Building the Kantorovich potential of four electrons on 8 sites of a face-centred cubic lattice

A finite lattice model has four electrons, at most one per site. With coordinates in units of 1/√2, the sites are A (0,2,0), B (1,2,1), C (0,3,1), D (2,3,1), E (1,1,2), F (0,2,2), G (1,0,3), H (1,1,4). The Coulomb pair energy 36/r is rounded to w = 36, 25, 21, 18, 16, 14, 12 at squared distances r² = 1, 2, 3, 4, 5, 7, 9. The mean occupations are ρ = A 0.6, B 0.7, C 0.6, D 0.3, E 0.3, F 0.5, G 0.4, H 0.6. A plan is a mixture of configurations (lists of occupied sites) with these means, and V is the least mean repulsion of any plan. No quantum state with these occupations has less.

The pair energies are
   B  C  D  E  F  G  H
A 36 36 21 21 25 14 12
B    36 36 36 36 18 16
C       25 21 36 14 14
D          21 21 14 14
E             36 36 25
F                21 21
G                   36

Given any potential u on the sites, call a configuration's repulsion minus its sum of u its net energy. If c is the lowest of the 70 net energies, averaging gives V ≥ c + Σ u_i ρ_i. Start from the Hartree potential Σ_{j≠i} w_ij ρ_j, rounded: u = A 85, B 100, C 93, D 84, E 104, F 100, G 77, H 63. The lowest is ADFG, with c = 116 − 85 − 84 − 100 − 77 = −230, so V ≥ −230 + 351.8 = 121.8.

If every lowest configuration has at most k electrons in a set S, but ρ(S) > k, raising u on S by δ gains δ(ρ(S) − k), until a fuller configuration ties. Each step scans many sets for an S with a large gain. It lists the configurations that are lowest, then one that ties with them soonest and its present net energy.
1. S = ABCFH has ρ = 3 but gets 2 from ADFG. ADFH has 3 there, at 114 − 85 − 84 − 100 − 63 = −218, so δ = 12. Now u = (97, 112, 105, 84, 104, 112, 77, 75), c = −254, V ≥ 133.8.
2. S = BCD has ρ = 1.6 but gets 1 from ADFG, ADFH. BCEH has 2 there, at 148 − 112 − 105 − 104 − 75 = −248, so δ = 6. Now u = (97, 118, 111, 90, 104, 112, 77, 75), c = −260, V ≥ 137.4.
3. S = ABCDGH has ρ = 3.2 but gets 3 from ADFG, ADFH, BCEH, CDEH. BCDG has 4 there, at 143 − 118 − 111 − 90 − 77 = −253, so δ = 7. Now u = (104, 125, 118, 97, 104, 112, 84, 82), c = −281, V ≥ 138.8.
4. S = ABCF has ρ = 2.4 but gets at most 2 from ADFG, ADFH, BCDG, BCDH, BCEH, CDEH. ABCH has 3 there, at 150 − 104 − 125 − 118 − 82 = −279, so δ = 2. Now u = (106, 127, 120, 97, 104, 114, 84, 82), c = −285, V ≥ 139.6.
5. S = BF has ρ = 1.2 but gets 1 from ABCH, ADFG, ADFH, BCDG, BCDH, BCEH. BCFG has 2 there, at 161 − 127 − 120 − 114 − 84 = −284, so δ = 1. Now u = (106, 128, 120, 97, 104, 115, 84, 82), c = −286, V ≥ 139.8.
6. S = ABEF has ρ = 2.1 but gets at most 2 from ABCH, ADFG, ADFH, BCDG, BCDH, BCEH, BCFG, BCFH. ABFH has 3 there, at 146 − 106 − 128 − 115 − 82 = −285, so δ = 1. Now u = (107, 129, 120, 97, 105, 116, 84, 82), c = −288, V ≥ 139.9.

The lowest configurations can now be mixed into ρ, and such a plan attains the bound:
probability | configuration | repulsion | sum of u
0.3 | ADFG | 21 + 25 + 14 + 21 + 14 + 21 = 116 | 404
0.3 | BCEH | 36 + 36 + 16 + 21 + 14 + 25 = 148 | 436
0.2 | ABCH | 36 + 36 + 12 + 36 + 16 + 14 = 150 | 438
0.1 | ABFH | 36 + 25 + 12 + 36 + 16 + 21 = 146 | 434
0.1 | BCFG | 36 + 36 + 18 + 36 + 14 + 21 = 161 | 449
Hence V = 0.3·116 + 0.3·148 + 0.2·150 + 0.1·146 + 0.1·161 = 139.9, which is 35.6 below the mean field, Σ_{i<j} w_ij ρ_i ρ_j = 175.5. Relative to that 35.6, the gap was 51% initially, 17% after step 1, 3.1% after step 3 and 0.28% after step 5.

Since c doesn't depend on ρ, the same u is a tangent bound for every other density:
charge moved | tangent bound | exact | an optimal plan
0.1 from E to B | 139.9 + 0.1·24 = 142.3 | 142.4 | 0.2 ABCH + 0.2 ABFH + 0.2 ADFG + 0.2 BCEH + 0.1 BCDG + 0.1 BCFG
0.2 from D to F | 139.9 + 0.2·19 = 143.7 | 144.3 | 0.3 ABFH + 0.3 BCFG + 0.2 ACEH + 0.1 ADFG + 0.1 BCEH
0.2 from F to D | 139.9 − 0.2·19 = 136.1 | 137 | 0.3 ADFG + 0.3 BCEH + 0.2 ABCH + 0.1 ABDH + 0.1 BCDG
0.5 from F to G | 139.9 − 0.5·32 = 123.9 | 134.4 | 0.4 BCGH + 0.2 ADEG + 0.1 ABCG + 0.1 ABDG + 0.1 ABGH + 0.1 ACEH